Zero-point energy of ⁶⁹Ga¹²⁷I from local energies

The ¹Σ⁺ state of ⁶⁹Ga¹²⁷I, not rotating, is modelled in cm⁻¹ on the whole line by

H = −0.5435 d²/dx² + V, V = 22520y² − 300y³ + 2200y⁴, y = 1 − e⁻ˣ < 1.

Here x = 1.2(r − 2.587) for a bond length r in Å, and the reduced mass 44.666 u gives the kinetic coefficient K = 0.5435. V was fitted to CCSD(T)/def2-TZVPP energies from 2.38 to 2.96 Å (rms error 0.4 cm⁻¹ about its unrounded minimum) and made to keep a single well outside that range; the rounded numbers define H.

Enclose the lowest eigenvalue E₀, and test the spectroscopic formulas for ⁶⁹Ga¹²⁷I against it. All claims are about this model, not about experiment.

Bounds, including any figure marked "at least", are rounded outwards (lower ones down, upper ones up). Slacks and percentages come from the printed numbers.

Expanding, V = 22520(x² − 1.013x³ + 0.701x⁴ + …). Perturbation theory then gives levels Y₀₀ + ωₑ(v + ½) − ωₑxₑ(v + ½)², with ωₑ = 2√(0.5435·22520) = 221.265632, ωₑxₑ = 0.474899 and Dunham's constant Y₀₀ = 0.020795.

A Morse curve D(y − η)² has levels (2v + 1)√(KD)(1 − η) − K(v + ½)². With D = 22519.8 and η = 1.5×10⁻⁵, V minus that curve is about −5.067×10⁻⁶ + 0.6756y + 0.2y² − 300y³ + 2200y⁴, which is at least −0.013 (lowest at y = 0.093). So

E₀ ≥ √(0.5435·22519.8)·0.999985 − 0.5435/4 − 0.013 ≥ 110.481.

For A = d/dx + W(y), H = K A†A + U with U = V − KW² + K(1 − y)dW/dy, so E₀ ≥ min U. A linear W repeats the Morse comparison. A term wy² in W would cancel the −300y³ at w ≈ −1.36, and keeps U bounded below for |w| < √(2200/0.5435) = 63.6. Take

W = −0.50665 + 203.61y − 1.35y²,
U ≈ 110.5225 + 0.004355y − 11.17y² − 1.213y³ + 2199y⁴.

U has minima 110.5083 at y = −0.050 and 110.5084 at y = 0.051, so E₀ ≥ 110.508. That removes 50% of the Morse bound's slack. It is still 0.027 under the best upper bound below, 110.53478297. In an uncertified grid solution the discarded K⟨A†A⟩ accounts for 1.7×10⁻⁵ cm⁻¹, and the rest is the mean of U above the bound.

From above, take φ = exp(−203.19x − 203.7e⁻ˣ). Integrating by parts, 407.4⟨yⁿ⁺¹⟩ = (1.02 − n)⟨yⁿ⟩ + n⟨yⁿ⁻¹⟩, so ⟨y⟩ = 0.002504, ⟨y²⟩ = 0.00245471299, ⟨y³⟩ = 6.3862×10⁻⁶ and ⟨y⁴⟩ = 1.80449×10⁻⁵. The kinetic energy is 0.5435·203.19/2, and

E₀ ≤ ⟨H⟩ ≈ 55.2168825 + 55.2801366 − 0.0019159 + 0.0396988, at most 110.534803.

The local energy Hφ/φ ≈ 110.5696 + 2.214y − 31.82y² − 300y³ + 2200y⁴ has variance σ² = 0.014786. Also V ≥ 22500y², which puts E₁ above 330.5. Temple's inequality, E₀ ≥ ⟨H⟩ − σ²/(E₁ − ⟨H⟩), then lowers ⟨H⟩ by 0.014786/(330.5 − 110.534803) ≈ 0.0000672, to E₀ ≥ 110.534734.

Now multiply φ by a polynomial F(y). Any positive ψ gives Barta's bound E₀ ≥ min Hψ/ψ, which is the factorization with W = −ψ′/ψ; a linear program chooses F for it. Temple's bound uses the F of lowest energy (Ritz's). Each slack is the distance below 110.53478297, relative to the anharmonic shift |E₀ − ωₑ/2| = 0.0980.

degree ≤ | Barta | slack | Temple | slack | Ritz (upper) | time
0 | 110.277 | 263% | 110.534734 | 0.050% | 110.534803 | 100 ms
2 | 110.477 | 59% | 110.534735 | 0.049% | 110.534802 | 400 ms
4 | 110.510 | 25% | 110.53478281 | 0.00016% | 110.53478300 | 500 ms
6 | 110.53437 | 0.42% | 110.53478296 | 1.0×10⁻⁵% | 110.53478297 | 800 ms
8 | 110.5347735 | 0.0097% | 110.53478296 | 1.0×10⁻⁵% | 110.53478297 | 2.4 s

Barta's certificate for degree ≤ 4 is F = 1 − 0.00323y + 0.044y² + 0.496y³ + 0.18y⁴. Its local energy dips to 110.5103 at y = −0.050 and 110.5104 at y = 0.047, while φ has an rms width of 0.049 in y. Sturm's theorem shows that neither F nor (H − 110.51)(Fφ)/φ has a root with y ≤ 1.

Barta's bound passes Temple's for φ alone at degree 8. For ⁶⁹Ga¹²⁷I the best enclosure is 110.53478296 ≤ E₀ ≤ 110.53478297 cm⁻¹. Hence ωₑ/2 = 110.6328 is too high by at least 0.098, ωₑ/2 − ωₑxₑ/4 = 110.5141 is too low by at least 0.020 and ωₑ/2 − ωₑxₑ/4 + Y₀₀ = 110.534886 is too high by at least 0.00010.

Gaps and ratios use the printed bounds unless stated. Intermediate decimals and uncertified values are each rounded from full precision. The final lower bound is the table's at degree 6, and the worked certificates are lower rungs.